A four-state model of the spin population of B in BH₃⁻, bounded by hand

BH₃⁻ is trigonal planar, in the yz plane with one bond along z. It has B–H = 1.23 Å. Take the Coulomb Hamiltonian Ĥ of 7 electrons (2 more are frozen) in 7 orbitals: 2a₁′² 1e′⁴ 1a₂″¹ of Hartree–Fock (ROHF) in aug-cc-pVDZ, and the 3 virtual combinations closest to the STO-3G space. A is the spin population of B, n↑ − n↓ on that atom for the largest S_z. Atomic orbitals are the valence STO-3G functions, projected on the active orbitals and Löwdin-orthogonalized.

Keep only the ROHF determinant Φ and the normalized parts 1e′² → 2e′² of ĤΦ, 1e′ → 2e′ of AΦ and 2a₁′ 1e′ → 3a₁′ 2e′ of ĤΦ. In that order, rounding defines a finite model. With rows separated by semicolons, the energy above Φ's, in 0.01 Eh, is
H = [0, 15, −1, 15; 15, 165, 1, −11; −1, 1, 68, 1; 15, −11, 1, 191],
and A = 1 + 0.01B, with
B = [0, 0, 57, 0; 0, 0, −45, 0; 57, −45, −67, −15; 0, 0, −15, 0].
Enclose ⟨B⟩ in the lowest eigenvector ψ of H, whose eigenvalue is E₀. Bounds are rounded outwards.

The bounds on s² and 2sΔ, and the second proof's energy U, are rounded up before they are used. Widths and the percentage come from the printed numbers.

Without its first row and column, H has Gershgorin discs that start at 165 − 1 − 11 = 153, 68 − 1 − 1 = 66 and 191 − 11 − 1 = 179. By interlacing, its second eigenvalue is at least β = 66. The discs of B give −184 ≤ B ≤ 57. A trial vector with mean energy U and variance σ² is within an angle of ψ whose sine s obeys s² ≤ σ²/(σ² + (β − U)²). If B has mean b and variance Δ² in it, splitting ψ along and across it gives b − 2sΔ − s²(b + 184) ≤ ⟨B⟩ ≤ b + 2sΔ + s²(57 − b).

Φ itself has U = b = 0, σ² = 15² + 1² + 15² = 451 and Δ² = 57² = 3249. So s² ≤ 451/(451 + 66²) ≈ 0.0939, 2sΔ ≤ 35.0, and ⟨B⟩ lies in [−53, 41].

First-order perturbation theory gives (1, −15/165, 1/68, −15/191), and 20 times that rounds to v = (20, −2, 0, −2). Then v·v = 408, Hv = (−60, −8, −24, −60) and Bv = (0, 0, 1260, 0), so U = −1064/408 ≈ −2.6078, σ² = 7840/408 − U² ≈ 12.415, b = 0/408 ≈ 0.000 and Δ² = 1587600/408 − b² ≈ 3891. So s² ≤ 12.415/(12.415 + 68.608²) ≈ 0.00264, 2sΔ ≤ 6.42, and ⟨B⟩ lies in [−7, 7].

Correcting each entry but the first by its residual over H_ii − U gives (20, −2 + 13.2/167.6, 24/70.6, −2 + 65.2/193.6), and 5 times that rounds to v = (100, −10, 2, −8). Then v·v = 10168, Hv = (−272, −60, 18, 84) and Bv = (114, −90, 6136, −30), so U = −27236/10168 ≈ −2.67860, σ² = 84964/10168 − U² ≈ 1.1811, b = 24812/10168 ≈ 2.440 and Δ² = 37672492/10168 − b² ≈ 3699. So s² ≤ 1.1811/(1.1811 + 68.679²) ≈ 0.000251, 2sΔ ≤ 1.93, and ⟨B⟩ lies in [0.4, 4.4].

A second proof needs no gap. If H + λB − L is positive, its mean in ψ gives λ⟨B⟩ ≥ L − E₀ ≥ L − U, with U = −2.6785 from the last v. Each L is just under the lowest eigenvalue of H + λB, found numerically, at the best of 12 round λ of each sign. For λ = 0.01 and L = −2.6705 that matrix is [2.6705, 15, −0.43, 15; 15, 167.6705, 0.55, −11; −0.43, 0.55, 70.0005, 0.85; 15, −11, 0.85, 193.6705]. Eliminating from the last row up, exactly but shown rounded, leaves [1.50873, 15.85196, −0.49583; 15.85196, 167.04573, 0.59828; −0.49583, 0.59828, 69.99677], then [1.50522, 15.8562; 15.8562, 167.04061], and finally 1.50522 − 15.8562²/167.04061 ≈ 8×10⁻⁵. All pivots are positive, so ⟨B⟩ ≥ (−2.6705 + 2.6785)/0.01 = 0.8.

For λ = −0.01 and L = −2.711 that matrix is [2.711, 15, −1.57, 15; 15, 167.711, 1.45, −11; −1.57, 1.45, 71.381, 1.15; 15, −11, 1.15, 193.711]. Eliminating from the last row up, exactly but shown rounded, leaves [1.54948, 15.85178, −1.65905; 15.85178, 167.08636, 1.5153; −1.65905, 1.5153, 71.37417], then [1.51091, 15.88701; 15.88701, 167.05419], and finally 1.51091 − 15.88701²/167.05419 ≈ 4×10⁻⁵. All pivots are positive, so ⟨B⟩ ≤ (−2.711 + 2.6785)/(−0.01) = 3.25.

The second proof's interval is 1.6 times narrower than the first proof's best. Together they put ⟨B⟩ in [0.8, 3.25], and this model's ⟨A⟩ in [1.008, 1.0325]. Diagonalization (uncertified) gives E₀ = −2.6854, a second eigenvalue of 68.0 against β = 66, and ⟨B⟩ = 2.032, of whose size the width is 121%. With all ²B₁ states of these orbitals, ⟨A⟩ would be 1.049; the bounds cover neither the truncation nor the rounding.